Ground-state phase diagram of the hard-core lattice gas on the ruby lattice

The infinite ruby lattice has sites (−1,−1), (2,−1), (1,1), (3,1), (−1,2), (1,3), repeated with periods (5,0) and (0,5), with metric R² = x² + xy + y². Each site has an occupation n = 0 or 1, and H = Σ V nᵢnⱼ − Σ μ nᵢ, counting each pair once, with couplings labelled by symmetry class. No two particles may form a pair of class 1, 2, 3 or 4.

class | R² | example | pairs per site
1 | 3 | (2,−1) to (1,1) | 1
2 | 4 | (1,1) to (3,1) | 1
3 | 7 | (4,−1) to (1,1) | 1
4 | 9 | (−2,1) to (1,1) | 1
6 | 13 | (1,1) to (4,2) | 2
7 | 19 | (1,−2) to (3,1) | 2

Bound the ground-state energy per site, E₀, for all real V₆, V₇ and μ.

With spatial averages θ = ⟨n⟩ and P = ⟨nᵢnⱼ⟩, the energy per site is E = −μθ + 2V₆P₆ + 2V₇P₇. An inequality that holds in every state of a small cluster can be averaged over all the cluster's symmetry images. That makes it a linear constraint on these moments in any configuration, periodic or not. Below, a, b, c, … are the values on a cluster's sites, in order, and brackets give the classes of their pairs.

On the triangle a (1,1), b (4,2), c (2,4) [bc excluded; ab, ac in class 6], the integer N = b+c−a has ⟨N⟩ = θ and ⟨N²⟩ = 3θ − 4P₆, so N(N−1) ≥ 0 gives L₁ = θ − 2P₆ ≥ 0.
On the triangle a (2,−1), b (1,1), c (4,2) [ab excluded; bc in 6; ac in 7], (a+b−c)(a+b−c−1) ≥ 0 gives L₂ = θ − P₆ − P₇ ≥ 0.
On a (2,−1), b (4,−1), c (1,1), d (3,1), e (−1,2), f (1,3) [ab, ac, ad, ae, bc, bd, cd, ce, cf, df, ef excluded; af, bf, de in 6; be in 7], N = a+b+c+d+e+f has ⟨N⟩ = 6θ and ⟨N²⟩ = 6θ + 6P₆ + 2P₇, so (N−1)(N−2) ≥ 0 gives L₃ = 1 − 6θ + 3P₆ + P₇ ≥ 0.
On a (1,−2), b (2,−1), c (4,−1), d (−2,1), e (1,1), f (3,1), g (−1,2), k (−4,3), l (1,3), m (−3,4), o (−1,4), add these lines, whose means follow the arrows:
  −(a + e + g + l + m + o) → −6θ
  bl + cl + do + em + ko + lm → 6P₆
  ag − bd → 0, in a further class 5, with R² = 12
  al − df → 0, in a further class 8, with R² = 25
  am + ao − (bk + cd) → 0, in a further class 10, with R² = 28
Over 70 allowed states the least sum is −1, so L₄ = 1 − 6θ + 6P₆ ≥ 0.

These, with the obvious P₆ ≥ 0 and P₇ ≥ 0, enclose a polytope with 6 vertices. As E is linear, its least value at a vertex bounds E₀ from below.

vertex | k with Lₖ = 0 | θ | P₆ | P₇ | E
I | 3, 4 | 1/6 | 0 | 0 | −μ/6
II | 1, 2 | 0 | 0 | 0 | 0
III | 1, 3 | 2/9 | 1/9 | 0 | (2V₆ − 2μ)/9
IV | 2, 3, 4 | 2/9 | 1/18 | 1/6 | (V₆ + 3V₇ − 2μ)/9
V | 2, 4 | 1/6 | 0 | 1/6 | (2V₇ − μ)/6
VI | 1, 2, 3 | 1/4 | 1/8 | 1/8 | (V₆ + V₇ − μ)/4

Periodic structures realize these:
I: particles only where x ≡ 2 mod 5 (6-site cell).
II: the empty lattice.
III: particles only at (−1,−3), (1,1), (2,4), (1,8), with periods (5,0), (−5,15) (18-site cell).
IV: particles only at (4,−3), (−1,−1), (1,1), (−3,4), with periods (5,5), (−5,10) (18-site cell).
V: particles only at (2,−1), (4,2), (−1,4), with periods (5,5), (−5,10) (18-site cell).
VI: particles only at (4,−3), (−1,−1), (1,1), (6,3), (2,4), (−2,6), with periods (10,0), (0,10) (24-site cell).

As all 6 are realized, the bound is always exact. A realized vertex is a ground state wherever no adjacent vertex (in brackets) is lower:
I: μ ≥ 0 (II), 4V₆ ≥ μ (III), 2V₆ + 6V₇ ≥ μ (IV), V₇ ≥ 0 (V).
II: μ ≤ 0 (I), V₆ ≥ μ (III), 2V₇ ≥ μ (V), V₆ + V₇ ≥ μ (VI).
III: μ ≥ 4V₆ (I), μ ≥ V₆ (II), V₆ + 9V₇ ≥ μ (VI).
IV: μ ≥ 2V₆ + 6V₇ (I), μ ≥ 2V₆ (V), 5V₆ ≥ 3V₇ + μ (VI).
V: V₇ ≤ 0 (I), μ ≥ 2V₇ (II), 2V₆ ≥ μ (IV).
VI: μ ≥ V₆ + V₇ (II), μ ≥ V₆ + 9V₇ (III), 3V₇ + μ ≥ 5V₆ (IV).

The last table starts from the box in which each moment has its own range, and admits the Lₖ by cluster size. It counts the region's vertices and those that a structure realizes. The searches whose results were kept took 0.03 s, with candidate clusters and inequalities already listed.

inequalities | vertices | realized | relative volume
none | 8 | 1 | 972
up to 3 sites | 5 | 1 | 122
up to 6 sites | 5 | 4 | 1.05
up to 11 sites | 6 | 6 | 1.00